Casimir bounds for spins 2 on a supertetrahedron

All 10 sites have spin s = 2. H = Σ J Sᵢ·Sⱼ over 24 bonds:
J = 1 on 5–6, 5–7, 5–8, 5–9, 6–7, 6–8, 6–10, 7–9, 7–10, 8–9, 8–10, 9–10
J = −1 on 1–5, 1–6, 1–7, 2–5, 2–8, 2–9, 3–6, 3–8, 3–10, 4–7, 4–9, 4–10
Bound E₀, the lowest of its 9,765,625 energies, by splitting H into solvable pieces.

Bounds are rounded outwards (lower ones down, upper ones up). Gaps, the slack and its shares come from the printed numbers.

If H is a sum of pieces, E₀ is at least the sum of their lowest eigenvalues. S(A) sums the spins on the sites A, so S(A)² = Σ s(s+1) + 2Σ Sᵢ·Sⱼ. Two such spins of sizes a and b, coupled to c (written a ⊗ b → c), have S(A)·S(B) = [c(c+1) − a(a+1) − b(b+1)]/2. Images are under the 24 symmetries generated by (3 4)(6 7)(8 9), (2 3)(5 6)(9 10) and (1 2)(6 8)(7 9).

Minimizing each bond, E₀ ≥ −12×2×2 − 12×2×(2 + 1) = −120. That would need S₅·S(6,7,8,9) = −4×6 = −24, below its minimum −18.

A star is a site with some of its neighbours. A linear program shares the couplings among stars:
  0.5 S₅·S(6,7,8,9) ≥ −0.5×2×(8 + 1) = −9 [6 images]
  −S₁·S₅ ≥ −2×2 = −4; likewise S₁·S₆, S₁·S₇, S₂·S₅, S₂·S₈, S₂·S₉, S₃·S₆, S₃·S₈, S₃·S₁₀, S₄·S₇, S₄·S₉ and S₄·S₁₀
Pairs in several pieces get their full J: 2×0.5 = 1 on 5–6 (and pairs equivalent by symmetry). So E₀ ≥ −6×9 − 12×4 = −102. No weights do better: ⟨Sᵢ·Sⱼ⟩ = 4 on 1–5, 1–6, 1–7, 2–5, 2–8, 2–9, 3–6, 3–8, 3–10, 4–7, 4–9, 4–10; −4.5 on 5–6, 5–7, 5–8, 5–9, 6–7, 6–8, 6–10, 7–9, 7–10, 8–9, 8–10, 9–10 obeys all such inequalities at this energy. But it makes S(5,6,7)² = 18 + 2×(−3×4.5) = −9, below its minimum 0.

Adding triangles and tetrahedra:
  0.5 S(5,6,8)² ≥ 0; likewise S(5,7,9)², S(6,7,10)² and S(8,9,10)²
  −S₁·S₅ ≥ −2×2 = −4; likewise S₁·S₆, S₁·S₇, S₂·S₅, S₂·S₈, S₂·S₉, S₃·S₆, S₃·S₈, S₃·S₁₀, S₄·S₇, S₄·S₉ and S₄·S₁₀
Subtract the squares' s(s+1) terms, 6×6 = 36. So E₀ ≥ −12×4 − 36 = −84. Bicliques such as S(5,10)·S(6,7,8,9) gain nothing.

S(A)², S(B)² and S(A)·S(B) commute, so mixed pieces are solvable too, bonded or not:
  −S₁·S(5,6,7) + 0.5 S(5,6,7)² is least at 2 ⊗ 2 → 4: −4 + 0.5×6 = −1 [4 images]
Subtract the squares' s(s+1) terms, 6×6 = 36. So E₀ ≥ −4×1 − 36 = −40.

Any state's mean energy bounds E₀ from above. A collinear state with 7, 8 down frustrates 1–7, 2–8, 3–8, 4–7, 5–6, 5–9, 6–10, 9–10 and gives −16×4 + 8×4 = −32. In a coupled state Sᵢ acts as gᵢS(A) (projection theorem), with g = 1 at first. Joining A to B adds the energy K times the product S(A)·S(B), where K = Σ J gᵢgⱼ over the bonds between them:
  Align S(1,3,6) to 6: g = 1/3, inner bonds −2×1×4 = −8.
  Align S(2,4,9) to 6: g = 1/3, inner bonds −2×1×4 = −8.
  Align S(5,10) to 4: g = 1/2.
  Align S(7,8) to 4: g = 1/2.
  S(1,3,6) with S(2,4,9), 6 ⊗ 6 → 0: product (0 − 42 − 42)/2 = −42, K = 0, energy 0.
  S(5,10) with S(7,8), 4 ⊗ 4 → 0: product (0 − 20 − 20)/2 = −20, K = 4×1×(1/2)×(1/2) = 1, energy −20.
So E₀ ≤ −2×8 − 20 = −36, with S = 0.

method | certified E₀ | relative gap to −37.275
24 bonds | ≥ −120.000 | 222%
+ 358 stars | ≥ −102.000 | 174%
+ 24 triangles and tetrahedra | ≥ −84.000 | 125%
+ 66 bicliques | ≥ −84.000 | 125%
4 pieces as above | ≥ −40.000 | 7.3%
SDP, ⟨O†O⟩ ≥ 0 for O linear in the spins (5 moments, <0.1 s) | ≥ −48.001 | 29%
SDP, O quadratic (69 moments, 0.1 s) | ≥ −39.561 | 6.1%
collinear | ≤ −32.000 | 14%
coupled | ≤ −36.000 | 3.4%
matrix-product state (80 multiplets kept, S = 0, 3 s) | ≤ −37.275 | 0

Uncertified ⟨Sᵢ·Sⱼ⟩, averaged over images, in the matrix-product state (coupled state in brackets): 1.31 (1.33) on 1–5, −1.80 (−1.67) on 5–6. The last split's slack, −37.275 + 40 = 2.725, divides among its pieces by how far their means in that state (from unrounded correlations) exceed their minima:
piece | mean | minimum | share with images
−S₁·S(5,6,7) + 0.5 S(5,6,7)² | −0.32 | −1 | 100%